Entropy of the five-colouring problem on the medial bow-tie lattice

The infinite medial bow-tie lattice has sites A to E in each cell (x,y). The bonds are A–B, A–C, A–D(0,−1), A–E(0,−1), B–C, B–C(−1,0), B–D, C–E, D–E, D–E(−1,0) and their translates, where a bare letter means cell 0. Each site has one of the colours a, b, c, d, e, and δᵢⱼ is 1 for equal colours and 0 otherwise. The Boltzmann weight has a factor (1 − δᵢⱼ) for each bond. Z sums these weights on a box of N sites with free boundaries. Bound p = lim (ln Z)/N, the entropy per site.

Bounds are rounded outwards (lower ones down, upper ones up). Gaps and percentages come from the printed numbers.

Give the states a, b, c, d, e independent probabilities (0, 0, 1, 0, 0) on A; (1/2, 1/2, 0, 0, 0) on B and E; (0, 0, 0, 1/2, 1/2) on C and D, which breaks no exclusion. No state has an entropy above p, so p ≥ 0.5545.

Order the sites by y, then x, then letter, and write the weight as a product of one factor W per site, which depends on that site and on a few earlier ones, its shield. Summing over the last site turns its W into a number R(shield), and so on backwards, so each site multiplies Z by between min R and max R. Moving a positive factor from some sites in one W to their translates in another leaves p unchanged, and can make R more even. Each site is numbered 0, and its shield 1, 2, … is the first k of its list.
A: E(0,−1), D(0,−1), C(−1,0), E(−1,0), D(1,−1), E(1,−1), D(2,−1)
B: A, C(−1,0), E(−1,0), D(1,−1), E(1,−1), D(−1,0), D(2,−1)
C: B, A, D(1,−1), E(1,−1), E(−1,0), D(2,−1), E(2,−1)
D: B, E(−1,0), C, D(−1,0), D(1,−1), E(1,−1), D(2,−1)
E: D, C, D(1,−1), E(1,−1), D(−1,0), E(−1,0), D(2,−1)
Shield states are listed up to permuting the colours. States that break an exclusion within the shield cannot occur, and are left out.

With nothing moved, only the sites that interact with site 0 matter.
A: With the exclusion already obeyed on 1–2, W = (1 − δ₀₁)(1 − δ₀₂), and R = 3 always.
B: W = (1 − δ₀₁)(1 − δ₀₂), so R(aa) = 4, R(ab) = 3.
C: With the exclusion already obeyed on 1–2, W = (1 − δ₀₁)(1 − δ₀₂), and R = 3 always.
D: W = (1 − δ₀₁)(1 − δ₀₂), so R(aa) = 4, R(ab) = 3.
E: W = (1 − δ₀₁)(1 − δ₀₂), so R(aa) = 4, R(ab) = 3.
Hence 3 × 3 × 3 × 3 × 3 ≤ e^(5p) ≤ 3 × 4 × 3 × 4 × 4, and 1.098 ≤ p ≤ 1.272.

At k = 3, move factors from 1,2 of B to 0,3 of A; 1,2 of D to 0,3 of B and 1,2 of E to 0,3 of D.
A: With the exclusion already obeyed on 1–2, W = (1 − δ₀₁)(1 − δ₀₂) · (4/3)^δ₀₃, so R(aba) = R(abb) = 3, R(abc) = 4/3 + 2 = 10/3.
B: With the exclusion already obeyed on 2–3, W = (1 − δ₀₁)(1 − δ₀₂) · (3/4)^(−δ₀₃ + δ₁₂), so R(aab) = 1 + 3×3/4 = 13/4, R(aba) = 3, R(abc) = 4/3 + 2 = 10/3.
C: With the exclusion already obeyed on 1–2, W = (1 − δ₀₁)(1 − δ₀₂), and R = 3 always.
D: With the exclusion already obeyed on 1–3, W = (1 − δ₀₁)(1 − δ₀₂) · (3/4)^(−δ₀₃ + δ₁₂), so R(aab) = 1 + 3×3/4 = 13/4, R(abb) = 3, R(abc) = 4/3 + 2 = 10/3.
E: W = (1 − δ₀₁)(1 − δ₀₂) · (3/4)^δ₁₂, and R = 4×3/4 = 3 always.
Hence 3 × 3 × 3 × 3 × 3 ≤ e^(5p) ≤ 10/3 × 10/3 × 3 × 10/3 × 3, and 1.098 ≤ p ≤ 1.162.

At k = 4, move factors from 1,3 of A to 4,0 of C; 2,3 of A to 3,0 of C; 1,2 of B to 0,3 of A; 1,3 of B to 0,4 of A; 1,2 of D to 0,3 of B and 1,2 of E to 0,3 of D.
A: With the exclusion already obeyed on 1–2 and 3–4, W = (1 − δ₀₁)(1 − δ₀₂) · (11/10)^(−δ₀₄ + δ₁₃ + δ₂₃) · (13/10)^δ₀₃, so R(abac) = R(abbc) = 1 + 2×11/10 = 16/5, R(abcd) = 13/10 + 10/11 + 1 = 353/110, and otherwise R = 33/10.
B: With the exclusion already obeyed on 2–3, W = (1 − δ₀₁)(1 − δ₀₂) · (10/13)^(−δ₀₃ + δ₁₂) · (11/10)^δ₁₃, so R(aaba) = R(aabb) = R(aabc) = 1 + 3×10/13 = 43/13, and otherwise R = 33/10.
C: With the exclusion already obeyed on 1–2 and 3–4, W = (1 − δ₀₁)(1 − δ₀₂) · (10/11)^(δ₀₃ + δ₀₄), so R(abab) = R(abba) = 3, R(abcd) = 2×10/11 + 1 = 31/11, and otherwise R = 32/11.
D: With the exclusion already obeyed on 1–3 and 2–4, W = (1 − δ₀₁)(1 − δ₀₂) · (10/13)^δ₁₂ · (4/3)^δ₀₃, so R(abba) = R(abbc) = 3, and otherwise R = 10/3.
E: With the exclusion already obeyed on 3–4, W = (1 − δ₀₁)(1 − δ₀₂) · (3/4)^δ₁₂, and R = 4×3/4 = 3 always.
Hence 16/5 × 33/10 × 31/11 × 3 × 3 ≤ e^(5p) ≤ 33/10 × 43/13 × 3 × 10/3 × 3, and 1.118 ≤ p ≤ 1.159.

Next, arbitrary moved factors are optimized for each side separately, the lower one by a local search. The upper bound is then the Markov entropy decomposition, which replaces the entropy per site by that of a site given its shield. Gaps are relative to Δ ≈ 1.14, the midpoint of the best bounds.
k | shield states | p ≥ | p ≤ | gap/Δ | time
2 | 8 | 1.098 | 1.272 | 15% | 0.2 s
3 | 17 | 1.100 | 1.158 | 5.1% | 0.3 s
4 | 41 | 1.125 | 1.156 | 2.7% | 0.5 s
5 | 138 | 1.1405 | 1.1478 | 0.64% | 5 s
6 | 410 | 1.1423 | 1.1449 | 0.23% | 0.4 s
7 | 1,454 | 1.1431 | 1.1447 | 0.14% | 2 s

The Bethe approximation, 1.1632, lies 1.6% of Δ above the best upper bound. At k = 6, the upper bound is 1.272 with nothing moved, no better with one-site factors, 1.1458 with pairs, 1.1451 with triples and 1.1449 with four-site factors, as with all factors.